A one-dimensional cluster A₂B₂ with contact forces

The real line holds two bosons A of mass 1 and two bosons B of mass 5. H = Σpᵢ²/2mᵢ + Σgᵢⱼδ(xᵢ − xⱼ) over six pairs (ħ = 1), where g(AA) = 2, g(AB) = −1 and g(BB) = −1. Is A₂B₂ stable, and where is the bottom E of its spectrum?

Decimal bounds, including those on the margin of stability, are rounded outwards (lower ones down, upper ones up). Percentages come from the printed bounds.

A pair of reduced mass μ has the cusp exp(−κ|x|), with κ = −μg: κ(AA) = −2 × 1/2 = −1, κ(AB) = 1 × 5/6 = 5/6 and κ(BB) = 1 × 5/2 = 5/2. So AB is bound at −½ × 5/6 × 1 = −5/12 and B₂ is bound at −½ × 5/2 × 1 = −5/4.

Hall–Post: the internal kinetic energy is the sum of the pairs' relative ones with weights (mᵢ + mⱼ)/12, and each weight divides that pair's energy. Dropping the AA repulsion leaves E ≥ −4 × (5/12)/(1/2) − (5/4)/(5/6) = −29/6 ≥ −4.8334.

Barta: E is at least the least Hψ/ψ of any positive ψ. The product ψ of the six cusps cancels every δ, and decays in each gap at the rate a = Σκ of the pairs spanning it. With vᵢ = −∂ᵢ ln ψ/mᵢ, the four orderings up to reflection have
ordering | a | v | Hψ/ψ = −Σ½mv² | probability
AABB | 2/3, 10/3, 25/6 | −2/3, −8/3, −1/6, 5/6 | −2/9 − 32/9 − 5/72 − 125/72 = −67/12 | 190/1031
ABAB | 2/3, 19/6, 25/6 | −2/3, −1/2, −1, 5/6 | −2/9 − 5/8 − 1/2 − 125/72 = −37/12 | 200/1031
ABBA | 2/3, 19/6, 2/3 | −2/3, −1/2, 1/2, 2/3 | −2/9 − 5/8 − 5/8 − 2/9 = −61/36 | 625/1031
BAAB | 25/6, 19/6, 25/6 | −5/6, 1, −1, 5/6 | −125/72 − 1/2 − 1/2 − 125/72 = −161/36 | 16/1031
The least value, in AABB, proves E ≥ −67/12 ≥ −5.5834. The probabilities go as 1/Πa, halved for ABBA and BAAB with no separate mirror image, and averaging gives E ≤ −33697/12372 ≤ −2.7236.

The v need not be a gradient. Squaring ∂ᵢ + mᵢvᵢ proves E ≥ −max Σ½mv² whenever the separation speeds of two neighbours, before and after their exchange, add up to at least −2g: −4 for AA, 2 for AB and 2 for BB. The optimum rounds to this, with v reversed and negated in mirror images.
ordering | v | Σ½mv²
AABB | −0.01, −1.92, −0.31, 0.69 | 3.27375
ABAB | −0.95, −0.62, −0.23, 0.85 | 3.24495
ABBA | −1.42, −0.5, 0.5, 1.42 | 3.2664
BAAB | −0.67, 1, −1, 0.67 | 3.2445
In AABB, for instance, AA has 2 × (−1.91) = −3.82, AB has 1.61 + 0.39 = 2 with ABAB and BB has 2 × 1 = 2. Hence E ≥ −3.27375.

For an upper bound, let the rate in a gap depend freely on the two groups that it separates: a = 1 for A–AB₂, 4 for B–A₂B, 2.9 for A₂–B₂ and 3.6 for AB–AB.
ordering | probability, rounded to sum to 1 | v | Σ½mv² | contacts Σga
AABB | 0.2843 | −1, −1.9, −0.22, 0.8 | 4.026 | 2 − 2.9 − 4 = −4.9
ABAB | 0.2290 | −1, −0.52, −0.4, 0.8 | 2.856 | −1 − 3.6 − 4 = −8.6
ABBA | 0.4581 | −1, −0.52, 0.52, 1 | 2.352 | −1 − 3.6 − 1 = −5.6
BAAB | 0.0286 | −0.8, 0.4, −0.4, 0.8 | 3.360 | −4 + 7.2 − 4 = −0.8
The unrounded entries give E ≤ −2.9784, and sums of 3, 8 and 24 such functions, with identical particles told apart and then symmetrized, give −3.0308, −3.0580 and −3.0636 (0.67 s).

Against E ≤ −3.0636, relative gaps are 58% for Hall–Post, 82% for Barta and 6.6% for the unrounded v, whose bound is −3.2645 (7 ms). Dropping the AA repulsion lowers that to −4.124. Uncertified, the optimum's multipliers (and the trial state) give probability 0.316 (0.408) to ABBA, 0.444 (0.331) to AABB and 0.210 (0.236) to ABAB, the trial state's three likeliest orderings, while ⟨δ⟩ is 0.07 (0.31) for AA, 0.97 (0.99) for AB and 2.78 (2.76) for BB.

The same bound on the fragments gives thresholds of at least −2.6724 for A + AB₂, −5/4 for A₂ + B₂, −5/6 for AB + AB and at least −0.6156 for B + A₂B. So A₂B₂ is stable, by at least 0.3912, or about 13% of |E|.